Glauber dynamics of the Ising antiferromagnet in a field on the honeycomb lattice

Every site of the honeycomb lattice (each site has 3 neighbours) has a spin + or −. A configuration's weight has a factor 2/5 per bond with equal spins and 5 per +. At rate 1 each site is redrawn given the rest. Bound the generator's least nonzero decay rate Δ, for all large periodic systems whose sides are multiples of 6 cells.

All bounds and ranges are rounded outwards (lower limits down, upper ones up). The percentage width comes from the printed bounds.

Dobrushin's bound. A one-site difference between two coupled copies heals at rate 1. It spreads to a neighbour no faster than its influence, the total variation by which it changes that neighbour's law. So Δ ≥ 1 − Σ influence. Throughout, outside neighbours are treated as independent, even if shared or adjacent, which only adds cases. A site's law, as one neighbour (the partner) changes, with one row for each value of its odds:
other neighbours | odds +:− without the partner | P(+) if the partner is +, − | influence
++ | 4:5 | 8/33, 2/3 | 14/33
+− | 5:1 | 2/3, 25/27 | 7/27
−− | 125:4 | 25/27, 625/633 | 350/5697
Here 1 − (3·14/33) is −3/11, so it fails.

Pairs. Minus the generator is a sum H of projectors hₓ = 1 − (conditional average over site x), which commute unless adjacent, so H² ≥ H + Σ{h,h′} over bonds. Also {h,h′} ≥ −c(h + h′), with c the two sites' maximal correlation given the rest. The largest distinct values:
their odds without each other | joint weights | c²
4:5, 4:5 | [[16,50], [50,25]] | 2100²/(66·75·66·75) = 196/1089
So the largest c equals the largest influence, and this gains nothing on Dobrushin.

The coefficient of h may depend on the other sites, which h leaves alone. An exact check shows {h,h′} + ah + a′h′ ≥ 0 with these a, listed by the site's odds without its partner, for partner +, −:
4:5 → 0.324, 0.498; 5:1 → 0.238, 0.457; 125:4 → 0.058, 0.324
Over its bonds, a site's a add up to 3·0.324 = 0.972 amid +++; 0.498 + 2·0.238 = 0.974 amid ++−; 2·0.457 + 0.058 = 0.972 amid +−−; 3·0.324 = 0.972 amid −−−. The largest possible sum is 0.974, so Δ ≥ 0.026.

Clusters. A semidefinite program shares the products in H² among the bonds and the connected sets of k sites, so that each set's Σb{h,h′} + Σah is ≥ 0 for every boundary. Then Δ ≥ 1 − Σa, summed over the sets that contain a site.
k | shapes | boundary cases | Δ ≥ (each a constant) | Δ ≥ (each a depends on the neighbours) | unknowns in the latter | seconds
2 | 1 | 6 | fails (≈ −0.27) | 0.0282 | 6 | 0.02
3 | 1 | 18 | fails (≈ −0.11) | 0.0585 | 20 | 0.07
4 | 2 | 37 | 0.0715 | 0.0879 | 36 | 0.4
5 | 2 | 84 | 0.0745 | 0.0958 | 65 | 5
Without the positive products of non-neighbours, k = 5 gives 0.0556.

Upper bound. Δ ≤ ⟨H²⟩/⟨H⟩ for any test function. Take Σεₓuₓ, with u = 1, −1 on +, − and ε alternating in sign. With dₓ = hₓuₓ, the ratio is 1 + 2Σ_bonds Re(ε*ε′)⟨dd′⟩/Σ_sites |ε|²⟨d²⟩. Each average lies between its extremes over all boundary conditions of a surrounding patch:
patch | ⟨d²⟩ | ⟨dd′⟩ | Δ ≤
6 sites (0.01 s) | 0.329 to 0.784 | 0.085 to 0.322 | 0.675
10 sites (0.02 s) | 0.351 to 0.733 | 0.096 to 0.275 | 0.608
14 sites (0.03 s) | 0.411 to 0.721 | 0.108 to 0.218 | 0.551
20 sites (1 s) | 0.494 to 0.715 | 0.127 to 0.21 | 0.468
Per cell, the last is 1 + (−6·0.127)/(2·0.715). So 0.0958 ≤ Δ ≤ 0.468, a width of 80% of the upper bound.